# Completing a square for each off-diagonal term: one C–H σ bond and one lone pair of oxazole

Oxazole (C₃H₃NO, SMILES c1cocn1, with its heavy atoms numbered from the left). Bond lengths in Å: C4–H8 1.07. We keep 4 electrons in 3 atom-centred combinations of RHF/6-31G orbitals, and freeze the other 32. They are 1 = sp(C4→H8), 2 = s(H8), 3 = sp(N).

H = Σ h_pq E_pq + ½ Σ (pq|rs) (E_pq E_rs − δ_qr E_ps), where E_pq = a†_p↑ a_q↑ + a†_p↓ a_q↓. It is defined by these rounded integrals, in units of 10 millihartree, with h_pq = h_qp and (pq|rs) = (qp|rs) = (rs|pq). Any others are zero.
h11 = −170, h22 = −135, h33 = −183, h12 = −45, h13 = −3, h23 = 1
(11|11) = 84, (11|22) = 51, (11|33) = 30, (22|22) = 82, (22|33) = 23, (33|33) = 76
(12|12) = 1
(11|13) = −1, (22|12) = 2, (22|13) = −1, (33|23) = 1

Proved bounds are rounded outwards, the gaps between them come from the printed numbers, and a number after “at most” is rounded up. Means, estimates and other approximate numbers below are rounded one at a time, so a list of them can miss its exact total in the last digit, and one that shows as zero may just be small. The bounds and gains that are used to compare choices come from unrounded coefficients, so a proof with rounded ones can differ from them. Choices that are combined are tuned again together, so their gains do not simply add.

The aim is to bound the lowest energy E with two up and two down electrons from below, by using the Cauchy–Schwarz inequality to trade every term that moves electrons for terms that only count them.

## A trial state

H is small enough to diagonalize numerically, so we use the ground state and its energy to choose a short trial state, allowing up to nine configurations and 30 determinants in all. For an upper bound, mix these configurations, where |↑↓2⟩ means a†_1↑ a†_2↓ a†_3↑ a†_3↓ acting on the vacuum, and so on:
φ1 = |↑↓2⟩ − |↓↑2⟩
φ2 = |202⟩
φ3 = |022⟩
φ4 = |2↑↓⟩ − |2↓↑⟩
φ5 = |↑2↓⟩ − |↓2↑⟩
The determinant |↑↓2⟩ has the energy −170 − 135 − 2·183 + 76 + 51 + 2·30 + 2·23 = −438. By the Slater–Condon rules, the lower triangle of ⟨φi|H + 438|φj⟩ is
φ1: 2
φ2: −90, 12
φ3: −86, 1, 52
φ4: 10, 4, 0, 96
φ5: −4, 0, −10, 86, 148
Take ψ = 97 φ1 + 100 φ2 + 65 φ3 − 8 φ4 + 6 φ5. Then ⟨ψ|H + 438|ψ⟩ = −2490102 and ⟨ψ|ψ⟩ = 33243, so E ≤ −438 − 2490102/33243 ≤ −512.90.

## The terms to pay for

Write a1 = a_1↑ and b1 = a_1↓, x1 = a1†a1 and y1 = b1†b1 for their occupations, x1′ = 1 − x1, and so on. Let D be the part of H that is diagonal in these occupations. The ground state can be taken even or odd under reversing all spins. Then a term and its mirror image have the same mean, so we add their coefficients, and we average over each determinant and its mirror image. Measured from −438, D has the values
|↑↓2⟩ 0, |202⟩ 12, |2↑↓⟩ 48, |022⟩ 52, |↑2↓⟩ 74, |220⟩ 196

The amplitude of a single hop can depend on the other occupations. Wherever the hop can act, we can rewrite it by using x + x′ = 1 and the fixed numbers of electrons: the x′ add up to 1 and the y′ add up to 1. We choose the form whose pieces will be cheapest, which usually means factors that are rarely 1 in ψ:
a2†a1: −90 + 4 y2 becomes −86 y1′ − 90 y2′ − 86 y3′
a3†a1: −6 − 2 y1 − 2 x2 − 2 y2 becomes −10 y1′ − 10 y2′ − 12 y3′
a3†a2: 2 + 2 y3 becomes 4 y1′ + 4 y2′ + 2 y3′

The rest of H is then Σ t (X + X†), with these terms.

| term | X | t | 2t ⟨X⟩ in ψ |
| --- | --- | --- | --- |
| 1 | a1†b2†b1a2 | 1 | 0.57 |
| 2 | a2†b2†b1a1 | 1 | 0.39 |
| 3 | y1′a2†a1 | −86 | −32.62 |
| 4 | y2′a2†a1 | −90 | −52.52 |
| 5 | y3′a2†a1 | −86 | −0.25 |
| 6 | y1′a3†a1 | −10 | −0.23 |
| 7 | y2′a3†a1 | −10 | −0.47 |
| 8 | y3′a3†a1 | −12 | 0.00 |
| 9 | y1′a3†a2 | 4 | −0.14 |
| 10 | y2′a3†a2 | 4 | −0.19 |
| 11 | y3′a3†a2 | 2 | 0.00 |

## Choosing how to factor each term

If X = ±A†B, and α and β are positive with αβ ≥ t², then
α A†A + β B†B + t (X + X†) = (αA ± tB)†(αA ± tB)/α + (β − t²/α) B†B ≥ 0.
So the term can be traded for −α A†A − β B†B, which is diagonal. In a state where these two have the means p and q, the best ratio is α/β = q/p, and the trade costs 2|t| √(pq). We want the factoring with the smallest pq, among those with at most two fermion operators in each factor. To estimate p and q, use ψ, adding 0.001 to the probability of every determinant, without normalizing again, so that none is free.

Term 1, a1†b2†b1a2:
(b2a1)†(b1a2): ⟨x1y2⟩ ≈ 0.290 and ⟨x2y1⟩ ≈ 0.290, which costs about 0.58
−(b1†a1)†(b2†a2): ⟨x1y1′⟩ ≈ 0.286 and ⟨x2y2′⟩ ≈ 0.287, which costs about 0.57
(a2†a1)†(b2†b1): ⟨x1x2′⟩ ≈ 0.589 and ⟨y1y2′⟩ ≈ 0.589, which costs about 1.18
(b1†b2)†(a1†a2): ⟨y1′y2⟩ ≈ 0.414 and ⟨x1′x2⟩ ≈ 0.414, which costs about 0.83
−(a2†b2)†(a1†b1): ⟨x2′y2⟩ ≈ 0.287 and ⟨x1′y1⟩ ≈ 0.286, which costs about 0.57
(a2†b1†)†(a1†b2†): ⟨x2′y1′⟩ ≈ 0.284 and ⟨x1′y2′⟩ ≈ 0.284, which costs about 0.57
Take (a2†b1†)†(a1†b2†).

Term 3, y1′a2†a1:
(b1†a2)†(b1†a1): ⟨x2y1′⟩ ≈ 0.130177 and ⟨x1y1′⟩ ≈ 0.286120, which costs about 33.19
−(a1†b1†)†(a2†b1†): ⟨x1′y1′⟩ ≈ 0.1281 and ⟨x2′y1′⟩ ≈ 0.2840, which costs about 32.81
(y1′)†(a2†a1): ⟨y1′⟩ ≈ 0.4142 and ⟨x1x2′⟩ ≈ 0.5888, which costs about 84.94
(a1†a2)†(y1′): ⟨x1′x2⟩ ≈ 0.4142 and ⟨y1′⟩ ≈ 0.4142, which costs about 71.24
Take −(a1†b1†)†(a2†b1†).

Term 4, y2′a2†a1:
(b2†a2)†(b2†a1): ⟨x2y2′⟩ ≈ 0.2870 and ⟨x1y2′⟩ ≈ 0.3047, which costs about 53.23
−(a1†b2†)†(a2†b2†): ⟨x1′y2′⟩ ≈ 0.2840 and ⟨x2′y2′⟩ ≈ 0.3018, which costs about 52.70
(y2′)†(a2†a1): ⟨y2′⟩ ≈ 0.5888 and ⟨x1x2′⟩ ≈ 0.5888, which costs about 105.98
(a1†a2)†(y2′): ⟨x1′x2⟩ ≈ 0.414 and ⟨y2′⟩ ≈ 0.589, which costs about 88.89
Take −(a1†b2†)†(a2†b2†).

Term 5, y3′a2†a1:
(b3†a2)†(b3†a1): ⟨x2y3′⟩ ≈ 0.003 and ⟨x1y3′⟩ ≈ 0.004, which costs about 0.60
−(a1†b3†)†(a2†b3†): ⟨x1′y3′⟩ ≈ 0.002 and ⟨x2′y3′⟩ ≈ 0.003, which costs about 0.42
(y3′)†(a2†a1): ⟨y3′⟩ ≈ 0.00601 and ⟨x1x2′⟩ ≈ 0.58878, which costs about 10.23
(a1†a2)†(y3′): ⟨x1′x2⟩ ≈ 0.41421 and ⟨y3′⟩ ≈ 0.00601, which costs about 8.58
Take −(a1†b3†)†(a2†b3†).

Term 6, y1′a3†a1:
(b1†a3)†(b1†a1): ⟨x3y1′⟩ ≈ 0.412 and ⟨x1y1′⟩ ≈ 0.286, which costs about 6.87
−(a1†b1†)†(a3†b1†): ⟨x1′y1′⟩ ≈ 0.1281 and ⟨x3′y1′⟩ ≈ 0.0021, which costs about 0.33
(y1′)†(a3†a1): ⟨y1′⟩ ≈ 0.414 and ⟨x1x3′⟩ ≈ 0.006, which costs about 1.00
(a1†a3)†(y1′): ⟨x1′x3⟩ ≈ 0.414 and ⟨y1′⟩ ≈ 0.414, which costs about 8.28
Take −(a1†b1†)†(a3†b1†).

## Balancing the squares

Factor the other terms by the same rule. The bound will be the lowest value of what is left of D, so no determinant may be lowered too far. Each proof is tuned with a small margin for rounding and a slight preference for small α and β, which can lower its bound a little. With the ratios that suit ψ, |022⟩ would be left at about −78.9. Shifting the ratios numerically, to make the lowest value as high as possible, gives these.

| term | t | X | α A†A | β B†B | slack in ψ |
| --- | --- | --- | --- | --- | --- |
| 1 | 1 | (a2†b1†)†(a1†b2†) | x2′y1′ | x1′y2′ | 1.13 |
| 2 | 1 | (a1†b1†)†(a2†b2†) | 1.5 x1′y1′ | 0.67 x2′y2′ | 0.78 |
| 3 | −86 | −(a1†b1†)†(a2†b1†) | 126 x1′y1′ | 58.7 x2′y1′ | 0.01 |
| 4 | −90 | −(a1†b2†)†(a2†b2†) | 92.1 x1′y2′ | 87.95 x2′y2′ | 0.00 |
| 5 | −86 | −(a1†b3†)†(a2†b3†) | 112 x1′y3′ | 66.04 x2′y3′ | 0.00 |
| 6 | −10 | −(a1†b1†)†(a3†b1†) | 0.87 x1′y1′ | 116 x3′y1′ | 0.00 |
| 7 | −10 | −(a1†b2†)†(a3†b2†) | 0.77 x1′y2′ | 130 x3′y2′ | 0.00 |
| 8 | −12 | −(a1†b3†)†(a3†b3†) | 3.87 x1′y3′ | 37.3 x3′y3′ | 0.00 |
| 9 | 4 | −(a2†b1†)†(a3†b1†) | 0.24 x2′y1′ | 68 x3′y1′ | 0.00 |
| 10 | 4 | −(a2†b2†)†(a3†b2†) | 0.31 x2′y2′ | 53 x3′y2′ | 0.00 |
| 11 | 2 | −(a2†b3†)†(a3†b3†) | 0.5 x2′y3′ | 8.1 x3′y3′ | 0.00 |

What is left of D is
|↑↓2⟩ −76.905, |202⟩ −76.93, |2↑↓⟩ −76.77, |022⟩ −76.37, |↑2↓⟩ −75.935, |220⟩ 150.6
Its lowest value gives E ≥ −438 − 76.93 = −514.93. That is at most 2.03 below the upper bound. The slacks in the table account for 1.92, and determinants that are left above the lowest for 0.09. Rounding accounts for the remaining 0.02.

## Looking for better squares

No ratios can do much better with these squares, because they can't rule out a mixture of determinants with about these probabilities, each including its mirror image, in which the terms lower the energy by as much as the squares allow:
|↑↓2⟩ 0.567, |202⟩ 0.297, |2↑↓⟩ 0.0033, |022⟩ 0.131, |↑2↓⟩ 0.0019, |220⟩ 0.0000027
These are rounded, and any under 0.000001 are left out, so they may not add up to exactly 1.

A new square can help only if it rules that mixture out.
- Another factoring can help only if its pq is smaller for the mixture.
- Putting 1 = a†a + aa† between A† and B, for any spin orbital, gives factors with one more fermion operator, which lower fewer determinants.
- A square of two products lets its term lower the energy, whatever its sign in ψ. If the term doesn't really lower the energy, add a third product that cancels the other two on ψ. Its cross terms change other terms' coefficients.

For each term, we scan all the other factorings, and all the ways to insert 1 just once in its present factoring, to find which cost least for the mixture. We also scan the terms' factors for a third product that cancels well. The candidates are the most promising few of each kind, judged by their costs and by the terms' signs in ψ.

With the best unrounded ratios, the squares so far give about −514.83. Here are the candidates that the scan picks, with costs from the unrounded probabilities, and each with the rise from that when all the ratios are balanced again (computed, not proved).
1. Square a2†b1† + a1†b2† + 1.9 a2†b2† for term 1. That term's full cost for the mixture is 0.57, and it contributes 0.57 in ψ. Rise: 1.13.
2. Factor some of term 2 as −(b1†a2)†(b2†a1). Its cost for the mixture goes from 0.39 to 0.40. Rise: 0.00.
3. Square a1†b1† + a2†b1† − 0.33 a1†b2† for term 3. That term's full cost for the mixture is 33.13, and it contributes −32.62 in ψ. Rise: 0.00.
4. Square a1†b2† + a2†b2† − 0.05 a1†b1† for term 4. That term's full cost for the mixture is 52.23, and it contributes −52.52 in ψ. Rise: 0.00.
5. Factor some of term 5 as (b3†a2)†(b3†a1). Its cost for the mixture goes from 0.21 to 0.22. Rise: 0.00.
We add them in turn, largest rise first, and keep up to four that each gain more than 0.03 plus 6% of the gap to the upper bound, both alone and on top of those already kept. If together they close less than 15% of that gap, we keep none.
Take candidate 1, for a bound of about −513.70.

What can't be ruled out now is a mixture of determinants with about these probabilities, each including its mirror image, in which the terms lower the energy by as much as the squares allow:
|↑↓2⟩ 0.561, |202⟩ 0.302, |2↑↓⟩ 0.0034, |022⟩ 0.132, |↑2↓⟩ 0.0019, |220⟩ 0.0000028
These are rounded, and any under 0.000001 are left out, so they may not add up to exactly 1.

With the best unrounded ratios, the squares so far give about −513.70. Here are the candidates that the scan picks, with costs from the unrounded probabilities, and each with the rise from that when all the ratios are balanced again (computed, not proved).
1. Factor some of term 2 as −(b1†a2)†(b2†a1). Its cost for the mixture goes from 0.40 to 0.40. Rise: 0.00.
2. Square a1†b1† + a2†b2† + 1.7 a1†b2† for term 2. That term's full cost for the mixture is 0.40, and it contributes 0.39 in ψ. Rise: 0.79.
3. Square a1†b1† + a2†b1† − 0.33 a1†b2† for term 3. That term's full cost for the mixture is 33.11, and it contributes −32.62 in ψ. Rise: 0.00.
4. Square a1†b2† + a2†b2† − 0.05 a1†b1† for term 4. That term's full cost for the mixture is 52.36, and it contributes −52.52 in ψ. Rise: 0.00.
5. Factor some of term 5 as (b3†a2)†(b3†a1). Its cost for the mixture goes from 0.22 to 0.22. Rise: 0.00.
Take candidate 2, for a bound of about −512.91.

We allow only two rounds, so we stop here.

## The improved proof

With |A|² = A†A, subtract
4.2|a2†b1† + a1†b2† + 1.9 a2†b2†|², which takes 4.2 x2′y1′ + 4.2 x1′y2′ + 15.162 x2′y2′ from D
43.5|a1†b1† + a2†b2† + 1.7 a1†b2†|², which takes 43.5 x1′y1′ + 43.5 x2′y2′ + 125.715 x1′y2′ from D
That leaves t = −3.2 for term 1, t = −42.5 for term 2, t = −12.05 for term 3 and t = −0.09 for term 4.

| term | t | X | α A†A | β B†B | slack in ψ |
| --- | --- | --- | --- | --- | --- |
| 1 | −3.2 | (a2†b1†)†(a1†b2†) | 3.2 x2′y1′ | 3.2 x1′y2′ | 0.00 |
| 2 | −42.5 | (a1†b1†)†(a2†b2†) | 64.8 x1′y1′ | 27.88 x2′y2′ | 0.00 |
| 3 | −12.05 | −(a1†b1†)†(a2†b1†) | 17.5 x1′y1′ | 8.3 x2′y1′ | 0.00 |
| 4 | −0.09 | −(a1†b2†)†(a2†b2†) | 0.09 x1′y2′ | 0.09 x2′y2′ | 0.00 |
| 5 | −86 | −(a1†b3†)†(a2†b3†) | 113 x1′y3′ | 65.46 x2′y3′ | 0.00 |
| 6 | −10 | −(a1†b1†)†(a3†b1†) | 0.88 x1′y1′ | 114 x3′y1′ | 0.00 |
| 7 | −10 | −(a1†b2†)†(a3†b2†) | 0.8 x1′y2′ | 126 x3′y2′ | 0.00 |
| 8 | −12 | −(a1†b3†)†(a3†b3†) | 3.78 x1′y3′ | 38.1 x3′y3′ | 0.00 |
| 9 | 4 | −(a2†b1†)†(a3†b1†) | 0.25 x2′y1′ | 66 x3′y1′ | 0.00 |
| 10 | 4 | −(a2†b2†)†(a3†b2†) | 0.31 x2′y2′ | 52 x3′y2′ | 0.00 |
| 11 | 2 | −(a2†b3†)†(a3†b3†) | 0.49 x2′y3′ | 8.3 x3′y3′ | 0.00 |

What is left of D is
|↑↓2⟩ −74.9775, |202⟩ −74.942, |2↑↓⟩ −73.975, |022⟩ −74.68, |↑2↓⟩ −74.39, |220⟩ 149.6
Its lowest value gives E ≥ −438 − 74.9775 = −512.9775. That is at most 0.08 below the upper bound. The slacks in the table account for 0.00, the squares of three products for 0.00, and determinants that are left above the lowest for 0.05. Rounding accounts for the remaining 0.03.

## Result

So, rounding outwards, −512.98 ≤ E ≤ −512.90 is proved for this Hamiltonian. The window is 0.08 wide (about 0.80 millihartree), against the 74.9 by which the upper bound lies below the lowest determinant. Diagonalizing in floating point gives E ≈ −512.91, which isn't part of the proof.

# The same method for one C–H σ bond and one lone pair of oxazole with its C4–H8 bond stretched to 1.45 Å

Oxazole (C₃H₃NO, SMILES c1cocn1, with its heavy atoms numbered from the left), with its C4–H8 bond stretched from 1.07 to 1.45 Å. We keep 4 electrons in 3 atom-centred combinations of RHF/6-31G orbitals, and freeze the other 32. They are 1 = sp(C4→H8), 2 = s(H8), 3 = sp(N).

H = Σ h_pq E_pq + ½ Σ (pq|rs) (E_pq E_rs − δ_qr E_ps), where E_pq = a†_p↑ a_q↑ + a†_p↓ a_q↓. It is defined by these rounded integrals, in units of 10 millihartree, with h_pq = h_qp and (pq|rs) = (qp|rs) = (rs|pq). Any others are zero.
h11 = −161, h22 = −129, h33 = −181, h12 = −25, h13 = −3
(11|11) = 77, (11|22) = 42, (11|33) = 29, (22|22) = 73, (22|33) = 20, (33|33) = 76
(12|12) = 1
(11|12) = −1, (11|13) = −1, (33|23) = 1

The aim is to bound the lowest energy E with two up and two down electrons from below, by using the Cauchy–Schwarz inequality to trade every term that moves electrons for terms that only count them.

## A trial state

H is small enough to diagonalize numerically, so we use the ground state and its energy to choose a short trial state, allowing up to nine configurations and 30 determinants in all. For an upper bound, mix these configurations, where |↑↓2⟩ means a†_1↑ a†_2↓ a†_3↑ a†_3↓ acting on the vacuum, and so on:
φ1 = |↑↓2⟩ − |↓↑2⟩
φ2 = |202⟩
φ3 = |022⟩
φ4 = |2↑↓⟩ − |2↓↑⟩
φ5 = |↑2↓⟩ − |↓2↑⟩
The determinant |↑↓2⟩ has the energy −161 − 129 − 2·181 + 76 + 42 + 2·29 + 2·20 = −436. By the Slater–Condon rules, the lower triangle of ⟨φi|H + 436|φj⟩ is
φ1: 2
φ2: −52, 21
φ3: −50, 1, 45
φ4: 8, 2, 0, 84
φ5: −2, 0, −6, 52, 122
Take ψ = 50 φ1 + 44 φ2 + 30 φ3 − 4 φ4 + 2 φ5. Then ⟨ψ|H + 436|ψ⟩ = −294028 and ⟨ψ|ψ⟩ = 7876, so E ≤ −436 − 294028/7876 ≤ −473.33.

## The terms to pay for

The ground state can be taken even or odd under reversing all spins. Then a term and its mirror image have the same mean, so we add their coefficients, and we average over each determinant and its mirror image. Measured from −436, D has the values
|↑↓2⟩ 0, |202⟩ 21, |2↑↓⟩ 42, |022⟩ 45, |↑2↓⟩ 61, |220⟩ 172

The amplitude of a single hop can depend on the other occupations. Wherever the hop can act, we can rewrite it by using x + x′ = 1 and the fixed numbers of electrons: the x′ add up to 1 and the y′ add up to 1. We choose the form whose pieces will be cheapest, which usually means factors that are rarely 1 in ψ:
a2†a1: −50 − 2 y1 becomes −50 y1′ − 52 y2′ − 52 y3′
a3†a1: −6 − 2 y1 becomes −6 y1′ − 8 y2′ − 8 y3′
a3†a2: 2 y3 becomes 2 y1′ + 2 y2′

The rest of H is then Σ t (X + X†), with these terms.

| term | X | t | 2t ⟨X⟩ in ψ |
| --- | --- | --- | --- |
| 1 | a1†b2†b1a2 | 1 | 0.63 |
| 2 | a2†b2†b1a1 | 1 | 0.34 |
| 3 | y1′a2†a1 | −50 | −19.05 |
| 4 | y2′a2†a1 | −52 | −29.05 |
| 5 | y3′a2†a1 | −52 | −0.11 |
| 6 | y1′a3†a1 | −6 | −0.09 |
| 7 | y2′a3†a1 | −8 | −0.41 |
| 8 | y3′a3†a1 | −8 | 0.00 |
| 9 | y1′a3†a2 | 2 | −0.05 |
| 10 | y2′a3†a2 | 2 | −0.09 |

## Choosing how to factor each term

Term 1, a1†b2†b1a2:
(b2a1)†(b1a2): ⟨x1y2⟩ ≈ 0.324 and ⟨x2y1⟩ ≈ 0.324, which costs about 0.65
−(b1†a1)†(b2†a2): ⟨x1y1′⟩ ≈ 0.320 and ⟨x2y2′⟩ ≈ 0.321, which costs about 0.64
(a2†a1)†(b2†b1): ⟨x1x2′⟩ ≈ 0.568 and ⟨y1y2′⟩ ≈ 0.568, which costs about 1.14
(b1†b2)†(a1†a2): ⟨y1′y2⟩ ≈ 0.435 and ⟨x1′x2⟩ ≈ 0.435, which costs about 0.87
−(a2†b2)†(a1†b1): ⟨x2′y2⟩ ≈ 0.321 and ⟨x1′y1⟩ ≈ 0.320, which costs about 0.64
(a2†b1†)†(a1†b2†): ⟨x2′y1′⟩ ≈ 0.318 and ⟨x1′y2′⟩ ≈ 0.318, which costs about 0.64
Take (a2†b1†)†(a1†b2†).

Term 3, y1′a2†a1:
(b1†a2)†(b1†a1): ⟨x2y1′⟩ ≈ 0.1168 and ⟨x1y1′⟩ ≈ 0.3199, which costs about 19.33
−(a1†b1†)†(a2†b1†): ⟨x1′y1′⟩ ≈ 0.1153 and ⟨x2′y1′⟩ ≈ 0.3184, which costs about 19.16
(y1′)†(a2†a1): ⟨y1′⟩ ≈ 0.4352 and ⟨x1x2′⟩ ≈ 0.5683, which costs about 49.73
(a1†a2)†(y1′): ⟨x1′x2⟩ ≈ 0.4352 and ⟨y1′⟩ ≈ 0.4352, which costs about 43.52
Take −(a1†b1†)†(a2†b1†).

Term 4, y2′a2†a1:
(b2†a2)†(b2†a1): ⟨x2y2′⟩ ≈ 0.3215 and ⟨x1y2′⟩ ≈ 0.2498, which costs about 29.47
−(a1†b2†)†(a2†b2†): ⟨x1′y2′⟩ ≈ 0.31842 and ⟨x2′y2′⟩ ≈ 0.24681, which costs about 29.16
(y2′)†(a2†a1): ⟨y2′⟩ ≈ 0.5683 and ⟨x1x2′⟩ ≈ 0.5683, which costs about 59.10
(a1†a2)†(y2′): ⟨x1′x2⟩ ≈ 0.4352 and ⟨y2′⟩ ≈ 0.5683, which costs about 51.72
Take −(a1†b2†)†(a2†b2†).

Term 5, y3′a2†a1:
(b3†a2)†(b3†a1): ⟨x2y3′⟩ ≈ 0.0025 and ⟨x1y3′⟩ ≈ 0.0040, which costs about 0.33
−(a1†b3†)†(a2†b3†): ⟨x1′y3′⟩ ≈ 0.0015 and ⟨x2′y3′⟩ ≈ 0.0030, which costs about 0.22
(y3′)†(a2†a1): ⟨y3′⟩ ≈ 0.005539 and ⟨x1x2′⟩ ≈ 0.568262, which costs about 5.83
(a1†a2)†(y3′): ⟨x1′x2⟩ ≈ 0.43520 and ⟨y3′⟩ ≈ 0.00554, which costs about 5.11
Take −(a1†b3†)†(a2†b3†).

Term 6, y1′a3†a1:
(b1†a3)†(b1†a1): ⟨x3y1′⟩ ≈ 0.434 and ⟨x1y1′⟩ ≈ 0.320, which costs about 4.47
−(a1†b1†)†(a3†b1†): ⟨x1′y1′⟩ ≈ 0.1153 and ⟨x3′y1′⟩ ≈ 0.0015, which costs about 0.16
(y1′)†(a3†a1): ⟨y1′⟩ ≈ 0.4352 and ⟨x1x3′⟩ ≈ 0.0055, which costs about 0.59
(a1†a3)†(y1′): ⟨x1′x3⟩ ≈ 0.435 and ⟨y1′⟩ ≈ 0.435, which costs about 5.22
Take −(a1†b1†)†(a3†b1†).

## Balancing the squares

Factor the other terms by the same rule. With the ratios that suit ψ, |022⟩ would be left at about −40.3. Shifting the ratios numerically, to make the lowest value as high as possible, gives these.

| term | t | X | α A†A | β B†B | slack in ψ |
| --- | --- | --- | --- | --- | --- |
| 1 | 1 | (a2†b1†)†(a1†b2†) | x2′y1′ | x1′y2′ | 1.27 |
| 2 | 1 | (a1†b1†)†(a2†b2†) | 1.4 x1′y1′ | 0.72 x2′y2′ | 0.67 |
| 3 | −50 | −(a1†b1†)†(a2†b1†) | 82.2 x1′y1′ | 30.42 x2′y1′ | 0.00 |
| 4 | −52 | −(a1†b2†)†(a2†b2†) | 45.6 x1′y2′ | 59.3 x2′y2′ | 0.00 |
| 5 | −52 | −(a1†b3†)†(a2†b3†) | 80.9 x1′y3′ | 33.43 x2′y3′ | 0.00 |
| 6 | −6 | −(a1†b1†)†(a3†b1†) | 0.48 x1′y1′ | 75 x3′y1′ | 0.00 |
| 7 | −8 | −(a1†b2†)†(a3†b2†) | 0.61 x1′y2′ | 105 x3′y2′ | 0.00 |
| 8 | −8 | −(a1†b3†)†(a3†b3†) | 2.94 x1′y3′ | 21.8 x3′y3′ | 0.00 |
| 9 | 2 | −(a2†b1†)†(a3†b1†) | 0.1 x2′y1′ | 41 x3′y1′ | 0.00 |
| 10 | 2 | −(a2†b2†)†(a3†b2†) | 0.18 x2′y2′ | 23 x3′y2′ | 0.00 |

What is left of D is
|↑↓2⟩ −39.365, |202⟩ −39.2, |2↑↓⟩ −38.715, |022⟩ −39.08, |↑2↓⟩ −38.92, |220⟩ 150.2
Its lowest value gives E ≥ −436 − 39.365 = −475.365. That is at most 2.04 below the upper bound. The slacks in the table account for 1.94, and determinants that are left above the lowest for 0.08. Rounding accounts for the remaining 0.02.

## Looking for better squares

No ratios can do much better with these squares, because they can't rule out a mixture of determinants with about these probabilities, each including its mirror image, in which the terms lower the energy by as much as the squares allow:
|↑↓2⟩ 0.635, |202⟩ 0.243, |2↑↓⟩ 0.0036, |022⟩ 0.117, |↑2↓⟩ 0.0014, |220⟩ 0.0000010
These are rounded, and any under 0.000001 are left out, so they may not add up to exactly 1.

With the best unrounded ratios, the squares so far give about −475.28. Here are the candidates that the scan picks, with costs from the unrounded probabilities, and each with the rise from that when all the ratios are balanced again (computed, not proved).
1. Square a2†b1† + a1†b2† + 2.3 a2†b2† for term 1. That term's full cost for the mixture is 0.63, and it contributes 0.63 in ψ. Rise: 1.26.
2. Factor some of term 2 as −(b1†a2)†(b2†a1). Its cost for the mixture goes from 0.34 to 0.34. Rise: 0.00.
3. Square a1†b1† + a2†b1† − 0.4 a1†b2† for term 3. That term's full cost for the mixture is 19.27, and it contributes −19.05 in ψ. Rise: 0.00.
4. Square a1†b2† + a2†b2† + 0.2 a1†b1† for term 4. That term's full cost for the mixture is 28.89, and it contributes −29.05 in ψ. Rise: 0.67.
5. Factor some of term 5 as (b3†a2)†(b3†a1). Its cost for the mixture goes from 0.12 to 0.12. Rise: 0.00.
Take candidates 1 and 4, for a bound of about −473.34.

We scan again, and try five candidates, but none raises the bound by as much as 0.01 (computed, not proved).

## The improved proof

With |A|² = A†A, subtract
|a2†b1† + a1†b2† + 2.3 a2†b2†|², which takes x2′y1′ + x1′y2′ + 5.29 x2′y2′ from D
40.2|a1†b2† + a2†b2† + 0.2 a1†b1†|², which takes 40.2 x1′y2′ + 40.2 x2′y2′ + 1.608 x1′y1′ from D
That leaves t = 0 for term 1, t = −7.04 for term 2, t = −41.96 for term 3 and t = −7.2 for term 4.

| term | t | X | α A†A | β B†B | slack in ψ |
| --- | --- | --- | --- | --- | --- |
| 2 | −7.04 | (a1†b1†)†(a2†b2†) | 10.5 x1′y1′ | 4.73 x2′y2′ | 0.00 |
| 3 | −41.96 | −(a1†b1†)†(a2†b1†) | 69.5 x1′y1′ | 25.34 x2′y1′ | 0.00 |
| 4 | −7.2 | −(a1†b2†)†(a2†b2†) | 6.53 x1′y2′ | 7.95 x2′y2′ | 0.00 |
| 5 | −52 | −(a1†b3†)†(a2†b3†) | 81.3 x1′y3′ | 33.26 x2′y3′ | 0.00 |
| 6 | −6 | −(a1†b1†)†(a3†b1†) | 0.5 x1′y1′ | 72 x3′y1′ | 0.00 |
| 7 | −8 | −(a1†b2†)†(a3†b2†) | 0.63 x1′y2′ | 102 x3′y2′ | 0.00 |
| 8 | −8 | −(a1†b3†)†(a3†b3†) | 2.87 x1′y3′ | 22.3 x3′y3′ | 0.00 |
| 9 | 2 | −(a2†b1†)†(a3†b1†) | 0.11 x2′y1′ | 39 x3′y1′ | 0.00 |
| 10 | 2 | −(a2†b2†)†(a3†b2†) | 0.18 x2′y2′ | 23 x3′y2′ | 0.00 |

What is left of D is
|↑↓2⟩ −37.405, |202⟩ −37.35, |2↑↓⟩ −37.13, |022⟩ −37.108, |↑2↓⟩ −36.585, |220⟩ 149.7
Its lowest value gives E ≥ −436 − 37.405 = −473.405. That is at most 0.08 below the upper bound. The slacks in the table account for 0.00, the squares of three products for 0.00, and determinants that are left above the lowest for 0.05. Rounding accounts for the remaining 0.03.

## Result

So, rounding outwards, −473.41 ≤ E ≤ −473.33 is proved for this Hamiltonian. The window is 0.08 wide (about 0.80 millihartree), against the 37.33 by which the upper bound lies below the lowest determinant. Diagonalizing in floating point gives E ≈ −473.34, which isn't part of the proof.

# The same method for one C–H σ bond and one lone pair of oxazole with its C4–H8 bond stretched to 2.05 Å

Oxazole (C₃H₃NO, SMILES c1cocn1, with its heavy atoms numbered from the left), with its C4–H8 bond stretched from 1.07 to 2.05 Å. We keep 4 electrons in 3 atom-centred combinations of RHF/6-31G orbitals, and freeze the other 32. They are 1 = sp(C4→H8), 2 = s(H8), 3 = sp(N).

H = Σ h_pq E_pq + ½ Σ (pq|rs) (E_pq E_rs − δ_qr E_ps), where E_pq = a†_p↑ a_q↑ + a†_p↓ a_q↓. It is defined by these rounded integrals, in units of 10 millihartree, with h_pq = h_qp and (pq|rs) = (qp|rs) = (rs|pq). Any others are zero.
h11 = −149, h22 = −116, h33 = −177, h12 = −11, h13 = −3
(11|11) = 70, (11|22) = 32, (11|33) = 29, (22|22) = 64, (22|33) = 18, (33|33) = 76
(12|12) = 1
(11|12) = −1, (11|13) = −1, (22|12) = −1, (33|12) = −1

The aim is to bound the lowest energy E with two up and two down electrons from below, by using the Cauchy–Schwarz inequality to trade every term that moves electrons for terms that only count them.

## A trial state

H is small enough to diagonalize numerically, so we use the ground state and its energy to choose a short trial state, allowing up to nine configurations and 30 determinants in all. For an upper bound, mix these configurations, where |↑↓2⟩ means a†_1↑ a†_2↓ a†_3↑ a†_3↓ acting on the vacuum, and so on:
φ1 = |↑↓2⟩ − |↓↑2⟩
φ2 = |202⟩
φ3 = |022⟩
φ4 = |2↑↓⟩ − |2↓↑⟩
φ5 = |↑2↓⟩ − |↓2↑⟩
The determinant |↑↓2⟩ has the energy −149 − 116 − 2·177 + 76 + 32 + 2·29 + 2·18 = −417. By the Slater–Condon rules, the lower triangle of ⟨φi|H + 417|φj⟩ is
φ1: 2
φ2: −28, 27
φ3: −28, 1, 43
φ4: 8, 0, 0, 70
φ5: 0, 0, −6, 28, 102
Take ψ = 50 φ1 + 33 φ2 + 24 φ3 − 5 φ4 + 2 φ5. Then ⟨ψ|H + 417|ψ⟩ = −101823 and ⟨ψ|ψ⟩ = 6723, so E ≤ −417 − 101823/6723 ≤ −432.14.

## The terms to pay for

The ground state can be taken even or odd under reversing all spins. Then a term and its mirror image have the same mean, so we add their coefficients, and we average over each determinant and its mirror image. Measured from −417, D has the values
|↑↓2⟩ 0, |202⟩ 27, |2↑↓⟩ 35, |022⟩ 43, |↑2↓⟩ 51, |220⟩ 147

The amplitude of a single hop can depend on the other occupations. Wherever the hop can act, we can rewrite it by using x + x′ = 1 and the fixed numbers of electrons: the x′ add up to 1 and the y′ add up to 1. We choose the form whose pieces will be cheapest, which usually means factors that are rarely 1 in ψ:
a2†a1: −22 − 2 y1 − 2 y2 − 2 x3 − 2 y3 becomes −28 y1′ − 28 y2′ − 28 y3′
a3†a1: −6 − 2 y1 becomes −6 y1′ − 8 y2′ − 8 y3′

The rest of H is then Σ t (X + X†), with these terms.

| term | X | t | 2t ⟨X⟩ in ψ |
| --- | --- | --- | --- |
| 1 | a1†b2†b1a2 | 1 | 0.74 |
| 2 | a2†b2†b1a1 | 1 | 0.24 |
| 3 | y1′a2†a1 | −28 | −10.00 |
| 4 | y2′a2†a1 | −28 | −13.74 |
| 5 | y3′a2†a1 | −28 | −0.08 |
| 6 | y1′a3†a1 | −6 | −0.09 |
| 7 | y2′a3†a1 | −8 | −0.59 |
| 8 | y3′a3†a1 | −8 | 0.00 |

## Choosing how to factor each term

Term 1, a1†b2†b1a2:
(b2a1)†(b1a2): ⟨x1y2⟩ ≈ 0.380 and ⟨x2y1⟩ ≈ 0.380, which costs about 0.76
−(b1†a1)†(b2†a2): ⟨x1y1′⟩ ≈ 0.374 and ⟨x2y2′⟩ ≈ 0.378, which costs about 0.75
(a2†a1)†(b2†b1): ⟨x1x2′⟩ ≈ 0.541 and ⟨y1y2′⟩ ≈ 0.541, which costs about 1.08
(b1†b2)†(a1†a2): ⟨y1′y2⟩ ≈ 0.461 and ⟨x1′x2⟩ ≈ 0.461, which costs about 0.92
−(a2†b2)†(a1†b1): ⟨x2′y2⟩ ≈ 0.378 and ⟨x1′y1⟩ ≈ 0.374, which costs about 0.75
(a2†b1†)†(a1†b2†): ⟨x2′y1′⟩ ≈ 0.373 and ⟨x1′y2′⟩ ≈ 0.373, which costs about 0.75
Take (a2†b1†)†(a1†b2†).

Term 3, y1′a2†a1:
(b1†a2)†(b1†a1): ⟨x2y1′⟩ ≈ 0.0883 and ⟨x1y1′⟩ ≈ 0.3745, which costs about 10.18
−(a1†b1†)†(a2†b1†): ⟨x1′y1′⟩ ≈ 0.0867 and ⟨x2′y1′⟩ ≈ 0.3729, which costs about 10.07
(y1′)†(a2†a1): ⟨y1′⟩ ≈ 0.4611 and ⟨x1x2′⟩ ≈ 0.5406, which costs about 27.96
(a1†a2)†(y1′): ⟨x1′x2⟩ ≈ 0.461 and ⟨y1′⟩ ≈ 0.461, which costs about 25.82
Take −(a1†b1†)†(a2†b1†).

Term 4, y2′a2†a1:
(b2†a2)†(b2†a1): ⟨x2y2′⟩ ≈ 0.3776 and ⟨x1y2′⟩ ≈ 0.1677, which costs about 14.09
−(a1†b2†)†(a2†b2†): ⟨x1′y2′⟩ ≈ 0.37286 and ⟨x2′y2′⟩ ≈ 0.16298, which costs about 13.80
(y2′)†(a2†a1): ⟨y2′⟩ ≈ 0.5406 and ⟨x1x2′⟩ ≈ 0.5406, which costs about 30.27
(a1†a2)†(y2′): ⟨x1′x2⟩ ≈ 0.4611 and ⟨y2′⟩ ≈ 0.5406, which costs about 27.96
Take −(a1†b2†)†(a2†b2†).

Term 6, y1′a3†a1:
(b1†a3)†(b1†a1): ⟨x3y1′⟩ ≈ 0.460 and ⟨x1y1′⟩ ≈ 0.374, which costs about 4.98
−(a1†b1†)†(a3†b1†): ⟨x1′y1′⟩ ≈ 0.0867 and ⟨x3′y1′⟩ ≈ 0.0016, which costs about 0.14
(y1′)†(a3†a1): ⟨y1′⟩ ≈ 0.4611 and ⟨x1x3′⟩ ≈ 0.0073, which costs about 0.70
(a1†a3)†(y1′): ⟨x1′x3⟩ ≈ 0.461 and ⟨y1′⟩ ≈ 0.461, which costs about 5.53
Take −(a1†b1†)†(a3†b1†).

Term 7, y2′a3†a1:
(b2†a3)†(b2†a1): ⟨x3y2′⟩ ≈ 0.536 and ⟨x1y2′⟩ ≈ 0.168, which costs about 4.80
−(a1†b2†)†(a3†b2†): ⟨x1′y2′⟩ ≈ 0.3729 and ⟨x3′y2′⟩ ≈ 0.0047, which costs about 0.67
(y2′)†(a3†a1): ⟨y2′⟩ ≈ 0.5406 and ⟨x1x3′⟩ ≈ 0.0073, which costs about 1.01
(a1†a3)†(y2′): ⟨x1′x3⟩ ≈ 0.461 and ⟨y2′⟩ ≈ 0.541, which costs about 7.99
Take −(a1†b2†)†(a3†b2†).

## Balancing the squares

Factor the other terms by the same rule. With the ratios that suit ψ, |↑↓2⟩ would be left at about −17.5. Shifting the ratios numerically, to make the lowest value as high as possible, gives these.

| term | t | X | α A†A | β B†B | slack in ψ |
| --- | --- | --- | --- | --- | --- |
| 1 | 1 | (a2†b1†)†(a1†b2†) | x2′y1′ | x1′y2′ | 1.49 |
| 2 | 1 | (a1†b1†)†(a2†b2†) | 1.3 x1′y1′ | 0.77 x2′y2′ | 0.47 |
| 3 | −28 | −(a1†b1†)†(a2†b1†) | 58.1 x1′y1′ | 13.5 x2′y1′ | 0.00 |
| 4 | −28 | −(a1†b2†)†(a2†b2†) | 18.11 x1′y2′ | 43.3 x2′y2′ | 0.00 |
| 5 | −28 | −(a1†b3†)†(a2†b3†) | 60.9 x1′y3′ | 12.88 x2′y3′ | 0.00 |
| 6 | −6 | −(a1†b1†)†(a3†b1†) | 0.51 x1′y1′ | 71 x3′y1′ | 0.00 |
| 7 | −8 | −(a1†b2†)†(a3†b2†) | 0.71 x1′y2′ | 91 x3′y2′ | 0.01 |
| 8 | −8 | −(a1†b3†)†(a3†b3†) | 3.25 x1′y3′ | 19.7 x3′y3′ | 0.00 |

What is left of D is
|↑↓2⟩ −17.16, |202⟩ −17.07, |2↑↓⟩ −16.94, |022⟩ −16.91, |↑2↓⟩ −16.575, |220⟩ 127.3
Its lowest value gives E ≥ −417 − 17.16 = −434.16. That is at most 2.02 below the upper bound. The slacks in the table account for 1.97, and determinants that are left above the lowest for 0.04. Rounding accounts for the remaining 0.01.

## Looking for better squares

No ratios can do much better with these squares, because they can't rule out a mixture of determinants with about these probabilities, each including its mirror image, in which the terms lower the energy by as much as the squares allow:
|↑↓2⟩ 0.750, |202⟩ 0.156, |2↑↓⟩ 0.0057, |022⟩ 0.087, |↑2↓⟩ 0.0012, |220⟩ 0.0000014
These are rounded, and any under 0.000001 are left out, so they may not add up to exactly 1.

With the best unrounded ratios, the squares so far give about −434.11. Here are the candidates that the scan picks, with costs from the unrounded probabilities, and each with the rise from that when all the ratios are balanced again (computed, not proved).
1. Factor some of term 2 as −(b1†a2)†(b2†a1). Its cost for the mixture goes from 0.23 to 0.24. Rise: 0.00.
2. Square a1†b1† + a2†b2† + 1.1 a1†b2† for term 2. That term's full cost for the mixture is 0.23, and it contributes 0.24 in ψ. Rise: 0.45.
3. Square a1†b1† + a2†b1† − 0.52 a1†b2† for term 3. That term's full cost for the mixture is 10.09, and it contributes −10.00 in ψ. Rise: 0.00.
4. Square a1†b2† + a2†b2† + 0.71 a1†b1† for term 4. That term's full cost for the mixture is 13.56, and it contributes −13.74 in ψ. Rise: 0.45.
5. Factor some of term 5 as (b3†a2)†(b3†a1). Its cost for the mixture goes from 0.07 to 0.07. Rise: 0.00.
Take candidate 2, for a bound of about −433.66.

We scan again, and try four candidates, but none raises the bound by as much as 0.01 (computed, not proved).

## The improved proof

With |A|² = A†A, subtract
21.2|a1†b1† + a2†b2† + 1.1 a1†b2†|², which takes 21.2 x1′y1′ + 21.2 x2′y2′ + 25.652 x1′y2′ from D
That leaves t = −20.2 for term 2, t = −4.68 for term 3 and t = −4.68 for term 4.

| term | t | X | α A†A | β B†B | slack in ψ |
| --- | --- | --- | --- | --- | --- |
| 1 | 1 | (a2†b1†)†(a1†b2†) | x2′y1′ | x1′y2′ | 1.49 |
| 2 | −20.2 | (a1†b1†)†(a2†b2†) | 27.5 x1′y1′ | 14.84 x2′y2′ | 0.00 |
| 3 | −4.68 | −(a1†b1†)†(a2†b1†) | 10.3 x1′y1′ | 2.13 x2′y1′ | 0.00 |
| 4 | −4.68 | −(a1†b2†)†(a2†b2†) | 2.9 x1′y2′ | 7.57 x2′y2′ | 0.01 |
| 5 | −28 | −(a1†b3†)†(a2†b3†) | 62.7 x1′y3′ | 12.51 x2′y3′ | 0.00 |
| 6 | −6 | −(a1†b1†)†(a3†b1†) | 0.53 x1′y1′ | 69 x3′y1′ | 0.00 |
| 7 | −8 | −(a1†b2†)†(a3†b2†) | 0.72 x1′y2′ | 90 x3′y2′ | 0.01 |
| 8 | −8 | −(a1†b3†)†(a3†b3†) | 3.29 x1′y3′ | 19.5 x3′y3′ | 0.00 |

What is left of D is
|↑↓2⟩ −16.701, |202⟩ −16.61, |2↑↓⟩ −16.255, |022⟩ −16.53, |↑2↓⟩ −16.495, |220⟩ 127.5
Its lowest value gives E ≥ −417 − 16.701 = −433.701. That is at most 1.57 below the upper bound. The slacks in the table account for 1.51, the squares of three products for 0.01, and determinants that are left above the lowest for 0.03. Rounding accounts for the remaining 0.02.

## Result

So, rounding outwards, −433.71 ≤ E ≤ −432.14 is proved for this Hamiltonian. The window is 1.57 wide (about 16 millihartree), against the 15.14 by which the upper bound lies below the lowest determinant. Diagonalizing in floating point gives E ≈ −432.15, which isn't part of the proof.